Bounds at every coupling for a quadratic-plus-quartic potential in four dimensions

A particle in four dimensions has H = −∇² + V with V = −r² + gr⁴ (ħ²/2m = 1). E₀ is its lowest energy. Enclose E₀ for every g > 0 between two values of a single function.

Bounds are rounded outwards (lower ones down, upper ones up). Percentage gaps come from the rounded numbers as printed.

The ground state has no node, so work among radial states. Here ∇²ψ = ψ″ + 3ψ′/r, with weight r³.

With s = √⟨r²⟩, the uncertainty principle puts the kinetic energy at or above 4/s², and ⟨r⁴⟩ ≥ s⁴. So E₀ ≥ ε(g), the minimum of Φ(s) = gs⁴ − s² + 4/s². Setting Φ′ = 0 gives
  g = 1/(2s²) + 2/s⁶ and ε = 6/s² − s²/2
which is the global minimum, as Φ(t) − ε = (t² − s²)²[4/s⁴ + gt²]/t².

The state ψ = e^(−ar²/2) with a = 2/s² saturates the first inequality, but has ⟨r⁴⟩ = 6/a² = 3s⁴/2. So ε(g) ≤ E₀ ≤ ε(3g/2), and as g → ∞ the ratio of the bounds tends to (3/2)^(1/3) ≈ 1.14. At g = 1/10, 1 and 10, Φ is least near s = 2.373, 1.204 and 0.7759, and at 3/2 times those couplings near 2.030, 1.106 and 0.7227.

At three couplings, the last bounds on E₀ and their gap as a share of the kinetic energy are
g | lower | upper | numerical (uncertified) | kinetic energy (uncertified) | gap
1/10 | −1.75 | −0.60 | −0.89 | 1.01 | 114%
1 | 3.41 | 4.30 | 4.20 | 3.22 | 28%
10 | 9.66 | 11.23 | 11.09 | 7.57 | 21%